Magnetization steps of spins 3/2 on a ring of 10 with third-neighbour bonds

All 10 sites have spin s = 3/2. H = Σ J Sᵢ·Sⱼ over 20 bonds:
J = 1 on the path 1–2–…–10, 1–4, 1–8, 1–10, 2–5, 2–9, 3–6, 3–10, 4–7, 5–8, 6–9, 7–10
Bound the lowest energy E(S) of each total spin. With M the total Sᶻ, which M are provably the ground state's in H − hM?

Bounds on E(S) are rounded outwards (lower ones down, upper ones up). Gaps, steps and percentages come from the printed numbers.

The polarized state has E(15) = 20×2.25 = 45. A magnon Σ uᵢS⁻ᵢ lowers this by ε if εuᵢ = Σⱼ J sⱼ(uᵢ − uⱼ). Here Σⱼ J sⱼ is 6 on every site, which leads to ε(ε − 9/2)⁴(ε − 15/2)⁴(ε − 12) = 0. The largest ε is 12. With each spin split into 2s spins 1/2, magnons are bosons whose hard cores and SᶻSᶻ repulsion (J > 0) only raise the energy, so E(15 − k) ≥ 45 − 12k, and ε is the saturation field. A mode with this ε has u = 1 on {1,3,5,7,9} and −1 on {2,4,6,8,10}.

For S = 4, split H − 4M into solvable pieces and their symmetry images, whose minima add up to a lower bound. S(A) sums the spins on the sites A, and a ⊗ b → c gives the sizes of two spins and of their sum. M′ is a piece's own M:
  (1/6) S(1,3)·S(2,4) − (1/3)M′ is least at 3 ⊗ 3 → 1: (1/6)×(−11) − (1/3)×1 = −13/6 [30 images]
Bonds in several pieces get their full J: 6×1/6 = 1 on 1–2 (and bonds equivalent by symmetry). The pieces' fields total 12×1/3 = 4 on every site. The sum is −30×13/6 = −65, so at M = S, E(S) ≥ −65 + 4S.

A moment bound minimizes ⟨H⟩ requiring only ⟨O†O⟩ ≥ 0 for spin polynomials O of a given degree (at degree 3, scalars and vectors on connected sites), and that S² acts as S(S+1) in the moments used. From degree 2 it also uses two facts about a sector's lowest state: ⟨[H, Sᵢ·Sⱼ×Sₖ]⟩ = 0, and ⟨[O, [H, O]]⟩ ≥ 0 for O = Σ c Sᵢ·Sⱼ. At S = 4 the sizes are 3 (<0.1 s), 24 (<0.1 s) and 108 (0.1 s) moments. Certified bounds on E(S), with the pieces retuned for each S:
S | multiplets | magnons ≥ | pieces ≥ | degree 1 ≥ | degree 2 ≥ | degree 3 ≥ | trial ≤
14 | 9 | 33.000 | 33.000 | 8.999 | 32.900 | 32.999 | 33.000
13 | 45 | 21.000 | 21.000 | −2.201 | 21.614 | 21.766 | 21.770
12 | 165 | 9.000 | 10.000 | −12.601 | 11.126 | 11.311 | 11.318
11 | 485 | −3.000 | 0.000 | −22.201 | 1.442 | 1.640 | 1.651
10 | 1197 | −15.000 | −10.000 | −31.001 | −7.437 | −7.239 | −7.225
9 | 2553 | −27.000 | −18.000 | −39.001 | −15.510 | −15.323 | −15.307
8 | 4785 | −39.000 | −26.000 | −46.201 | −22.776 | −22.607 | −22.591
7 | 7965 | −51.000 | −33.000 | −52.601 | −29.236 | −29.089 | −29.072
6 | 11,845 | −63.000 | −39.000 | −58.201 | −34.888 | −34.766 | −34.750
5 | 15,753 | −75.000 | −45.000 | −63.001 | −39.734 | −39.635 | −39.620
4 | 18,657 | −87.000 | −49.000 | −67.001 | −43.772 | −43.695 | −43.682
3 | 19,425 | −99.000 | −52.500 | −70.201 | −47.003 | −46.945 | −46.933
2 | 17,225 | −111.000 | −52.500 | −72.601 | −49.427 | −49.382 | −49.373
1 | 11,925 | −123.000 | −52.500 | −74.201 | −51.042 | −51.006 | −51.000
0 | 4269 | −135.000 | −52.500 | −75.001 | −51.846 | −51.815 | −51.813

Relative to the spectrum's width, about 45 + 51.813 = 96.813, the worst gaps to the trial energies are 86% for magnons (at S = 0), 5.8% for pieces (at S = 3), 25% for degree 1 (at S = 14), 0.22% for degree 2 (at S = 10) and 0.018% for degree 3 (at S = 7).

M = S is lowest wherever its trial energy − hS is below the lower bound − hS′ of every other spin S′. That proves these steps below saturation:
  M = 0 between h = 0 and −51.006 + 51.813 = 0.807
  M = 1 between h = −51 + 51.815 = 0.815 and −49.382 + 51 = 1.618
  M = 2 between h = −49.373 + 51.006 = 1.633 and −46.945 + 49.373 = 2.428
  M = 3 between h = −46.933 + 49.382 = 2.449 and −43.695 + 46.933 = 3.238
  M = 4 between h = −43.682 + 46.945 = 3.263 and −39.635 + 43.682 = 4.047
  M = 5 between h = −39.62 + 43.695 = 4.075 and −34.766 + 39.62 = 4.854
  M = 6 between h = −34.75 + 39.635 = 4.885 and −29.089 + 34.75 = 5.661
  M = 7 between h = −29.072 + 34.766 = 5.694 and −22.607 + 29.072 = 6.465
  M = 8 between h = −22.591 + 29.089 = 6.498 and −15.323 + 22.591 = 7.268
  M = 9 between h = −15.307 + 22.607 = 7.3 and −7.239 + 15.307 = 8.068
  M = 10 between h = −7.225 + 15.323 = 8.098 and 1.64 + 7.225 = 8.865
  M = 11 between h = 1.651 + 7.239 = 8.89 and 11.311 − 1.651 = 9.66
  M = 12 between h = 11.318 − 1.64 = 9.678 and 21.766 − 11.318 = 10.448
  M = 13 between h = 21.77 − 11.311 = 10.459 and 33 − 21.77 = 11.23
  M = 14 between h = 33 − 21.766 = 11.234 and 45 − 33 = 12
The widest of these, at M = 0, spans 6.7% of the saturation field. The graph is bipartite, so Lieb–Mattis gives S = 0 at h = 0 without any numerics.